Ising model on the honeycomb lattice, with J₁, J₄, J₅ and h

The infinite honeycomb lattice consists of the integer points (x, y) with x − y not divisible by 3, with metric R² = x² + xy + y². Each site has a spin σ = ±1, and H = Σ J σᵢσⱼ − Σ h σᵢ, counting each pair once, with couplings labelled by symmetry class.

class | R² | example | pairs per site
1 | 1 | (1,0) to (0,1) | 3/2
4 | 7 | (−2,0) to (0,1) | 3
5 | 9 | (−2,0) to (1,0) | 3

Bound the ground-state energy per site, E₀, for (J₁, J₄, J₅, h) = (3, −1, 1, 5), (5, 1, 5, 26), (−3, −1, 1, 1) and (4, −1, 1, 1).

With spatial averages M = ⟨σ⟩ and C = ⟨σᵢσⱼ⟩, the energy per site is E = (3/2)J₁C₁ + 3J₄C₄ + 3J₅C₅ − hM. An inequality that holds in every state of a small cluster can be averaged over all the cluster's symmetry images. That makes it a linear constraint on these moments in any configuration, periodic or not. Below, a, b, c, … are the values on a cluster's sites, in order, and brackets give the classes of their pairs. Each step adds a constraint that the last optimum violates, and minimizes E again. The steps were picked from a wider search, with the final certificate known.

For (3, −1, 1, 5), E = −5M + (9/2)C₁ − 3C₄ + 3C₅. Term by term, E ≥ −31/2 at the moments (M, C₁, C₄, C₅) = (1, −1, 1, −1).
On the pair a (1,0), b (0,1) [in class 1], L₁ = ⟨(1−a)(1−b)⟩ = 1 − 2M + C₁ ≥ 0. It was −2 at the last optimum; now linear programming gives E ≥ −21/2 at (0, −1, 1, −1).
On the equilateral triangle a (0,1), b (3,1), c (0,4) [all pairs in class 5], ⟨(a+b+c)²⟩ = 3 + 6C₅ ≥ 1, as the sum is odd, so L₂ = 1 + 3C₅ ≥ 0. It was −2; now E ≥ −17/2 at (0, −1, 1, −1/3).
On (−2,0), (1,0), (0,1) [bc in class 1; ac in 4; ab in 5], (b+c−a)² ≥ 1 gives L₃ = 1 + C₁ − C₄ − C₅ ≥ 0. It was −2/3; now E ≥ −43/6 at (1/3, −1/3, 1, −1/3).
On a (1,0), b (2,0), c (−1,1), d (0,−2) [ab in 1; bc, cd, da in 4], one of a ≠ b, b = c, c = d, d = a must fail. Their failure rates obey (1 + C₁)/2 + 3(1 − C₄)/2 ≥ 1, or L₄ = 2 + C₁ − 3C₄ ≥ 0. It was −4/3; now E ≥ −13/2 at (0, −1, 1/3, −1/3).
On the parallelogram a (2,0), b (−1,1), c (0,1), d (1,0) [bc, cd, da in 1; ab in 4], one of a = b, b ≠ c, c ≠ d, d ≠ a must fail. Their failure rates obey (1 − C₄)/2 + 3(1 + C₁)/2 ≥ 1, or L₅ = 2 + 3C₁ − C₄ ≥ 0. It was −4/3; now E ≥ −6 at (1/4, −1/2, 1/2, −1/3).
On a (1,−1), b (−1,0), c (1,0), d (2,0), e (0,2) [ac, cd in 1; ab, ad, ce in a further class 2, with R² = 3; bc, de in a further class 3, with R² = 4; ae, be in 4; bd in 5], ⟨(2a+b+2c+d−2e−1)²⟩ = 15 − 8M + 12C₁ − 12C₄ + 2C₅ ≥ 1, so L₆ = 7 − 4M + 6C₁ − 6C₄ + C₅ ≥ 0. It was −1/3; now E ≥ −35/6 at (1/3, −1/3, 5/9, −1/3).
The certificate is E + 35/6 = (3/2)L₁ + (5/6)L₂ + (1/2)L₆, in which no term is negative. From above, a search of periodic cells suggests σ = −1 only where x − y ≡ 1, 5 mod 9 (6-site cell). Per cell 6 of 9, 4 of 18 and 12 of 18 pairs are antiparallel, which matches the optimum, so E₀ = −35/6.
Relative to the ordering energy (a uniformly random configuration’s energy minus this one’s), 35/6, the gap went 166%, 80%, 46%, 23%, 11%, 2.9%, 0, and dropping one constraint reopens it to 46% (L₁), 29% (L₂) or 2.9% (L₆). For general couplings the multipliers are (2h − 3J₁ − 2J₄)/2 on L₁, (12J₅ + h − 3J₁ − 2J₄)/12 on L₂, (h − 3J₁ − 4J₄)/2 on L₄ and (3J₁ + 2J₄ − h)/4 on L₆. Varying h alone, the proof holds for 5 ≤ h ≤ 7.

For (5, 1, 5, 26), E = −26M + (15/2)C₁ + 3C₄ + 15C₅. With L₁ to L₆, E ≥ −53/2 at (1, 1, −1, −1/3).
On (−2,0), (1,0) [in class 5], L₇ = ⟨(1−a)(1−b)⟩ = 1 − 2M + C₅ ≥ 0. It was −4/3; now E ≥ −115/6 at (1/3, −1/3, −1, −1/3).
On the sites of L₃, (a+b+c)² ≥ 1 gives L₈ = 1 + C₁ + C₄ + C₅ ≥ 0. It was −2/3; now E ≥ −103/6 at (1/3, −1/3, −1/3, −1/3).
On a (1,0), b (2,0), c (0,1), d (3,1), e (1,3), add these lines, whose means follow the arrows:
  −2(a + b + c + e) → −8M
  2(ab + ac) → 4C₁
  2(be + ce) → 4C₄
  2ae + cd → 3C₅
  bc − bd → 0, in class 2
Over 2⁵ states the least sum is −5, so L₉ = 5 − 8M + 4C₁ + 4C₄ + 3C₅ ≥ 0. It was −4/3; now E ≥ −97/6 at (1/3, −1/3, 0, −1/3).
On a (1,0), b (0,1), c (3,1), d (0,2) [ab, bd in 1; ad in 2; ac, cd in 4; bc in 5], ⟨(a+b+c+d−1)²⟩ = 5 − 8M + 4C₁ + 4C₄ + 2C₅ + 2C₂ ≥ 1, so 2 − 4M + 2C₁ + 2C₄ + C₅ + C₂ ≥ 0. On the centred triangle a (−1,0), b (2,0), c (0,1), d (−1,3) [ac, bc, cd in 2; ab, ad, bd in 5], ⟨(a+b−c+d−1)²⟩ = 5 − 4M + 6C₅ − 6C₂ ≥ 1, so 2 − 2M + 3C₅ − 3C₂ ≥ 0. Adding these two with weights 3 and 1 cancels C₂ and leaves 8 − 14M + 6C₁ + 6C₄ + 6C₅ ≥ 0, or L₁₀ = 4 − 7M + 3C₁ + 3C₄ + 3C₅ ≥ 0. It was −1/3; now E ≥ −95/6 at (1/3, −1/3, 1/9, −1/3).
The certificate is E + 95/6 = (9/2)L₁ + (7/3)L₂ + 5L₇ + L₁₀. Take σ = −1 only at (0,−1), (5,0), (0,1), (2,1), (1,3), (1,5), with periods (3,3), (−3,6) (18-site 3×3 cell). Per cell 18 of 27, 24 of 54 and 36 of 54 pairs are antiparallel, which matches the optimum, so E₀ = −95/6.
Relative to the ordering energy, 95/6, the gap went 67%, 21%, 8.4%, 2.1%, 0, and dropping one constraint reopens it to 6.3% (L₁), 13% (L₂), 42% (L₇) or 2.1% (L₁₀). The simpler choice of σ = −1 only where x − y ≡ 1, 5 mod 9 (6-site cell) has moments (1/3, −1/3, 5/9, −1/3), so the certificate's nonzero term is L₁₀ = 4/3, and it lies 4/3 above the lower bound.

For (−3, −1, 1, 1), E = −M − (9/2)C₁ − 3C₄ + 3C₅. With L₁ to L₁₀, E ≥ −53/6 at (1/3, 1, 1, −1/3).
On the sites of L₃, (a+b−c)² ≥ 1 gives L₁₁ = 1 − C₁ − C₄ + C₅ ≥ 0. It was −4/3; now E ≥ −11/2 at (1, 1, 1, 1).
The certificate is E + 11/2 = (1/2)L₇ + (5/2)L₁₁ + 2(1 − C₁) + (1/2)(1 − C₄). Take σ = +1 everywhere. Per cell 0 of 3, 0 of 6 and 0 of 6 pairs are antiparallel, which matches the optimum, so E₀ = −11/2.
Relative to the ordering energy, 11/2, the gap went 61%, 0, and dropping one constraint reopens it to 61% (L₁₁). Dropping just L₇ costs nothing. As C₅ = 1 + L₁₁ − (1 − C₁) − (1 − C₄), and C₅ ≤ 1 always, any configuration within ε of E₀ has 1 − 2ε ≤ C₅ ≤ 1.

For (4, −1, 1, 1), E = −M + 6C₁ − 3C₄ + 3C₅. With L₁ to L₁₁, E ≥ −17/3 at (5/21, −11/21, 3/7, −1/3).
On (0,−1), (1,0), (2,0) [bc in 1; ab in 2; ac in 4], (b+c−a)² ≥ 1 gives 1 + C₁ − C₄ − C₂ ≥ 0. On the sites of L₆, ⟨(a+b+c+d−e)²⟩ = 5 + 4C₁ − 4C₄ + 2C₅ + 2C₂ ≥ 1, so 2 + 2C₁ − 2C₄ + C₅ + C₂ ≥ 0. Adding these two cancels C₂ and leaves L₁₂ = 3 + 3C₁ − 3C₄ + C₅ ≥ 0. It was −4/21; now E ≥ −50/9 at (2/9, −5/9, 1/3, −1/3).
On a (3,−1), b (1,0), c (2,0), d (−1,1), e (0,1), f (2,1), g (0,2), k (1,2), l (1,3), add:
  −2(b + c + e + f + g + k) → −12M
  4(ac + bc + be + cf + de + eg + fk + gk + kl) → 36C₁
  −3(ae + ak + cd + cl + dk + el) → −18C₄
  −2(ag + bl + df) → −6C₅
  2(bf + bg + fg) − 2(ce + ck + ek) → 0, in class 2
Over 2⁹ states the least sum is −24, so L₁₃ = 4 − 2M + 6C₁ − 3C₄ − C₅ ≥ 0. It was −4/9; now E ≥ −16/3 at (0, −5/9, 1/3, −1/3).
The certificate is E + 16/3 = (13/12)L₂ + (3/4)L₅ + (1/4)L₁₂ + (1/2)L₁₃. Take σ = −1 only at (0,−1), (2,0), (−1,1), (0,1), (1,2), (1,3), with periods (3,−3), (3,3) (12-site cell). Per cell 14 of 18, 12 of 36 and 24 of 36 pairs are antiparallel, which matches the optimum, so E₀ = −16/3.
Relative to the ordering energy, 16/3, the gap went 6.3%, 4.2%, 0, and dropping one constraint reopens it to 15% (L₂), 6.3% (L₅), 1.6% (L₁₂) or 4.2% (L₁₃). The simpler choice of σ = −1 only where x − y ≡ 1, 5 mod 9 (6-site cell) has moments (1/3, −1/3, 5/9, −1/3), so the certificate's nonzero term is L₅ = 4/9, and it lies (3/4)·(4/9) = 1/3 above the lower bound.

The searches whose results were kept took 1 s.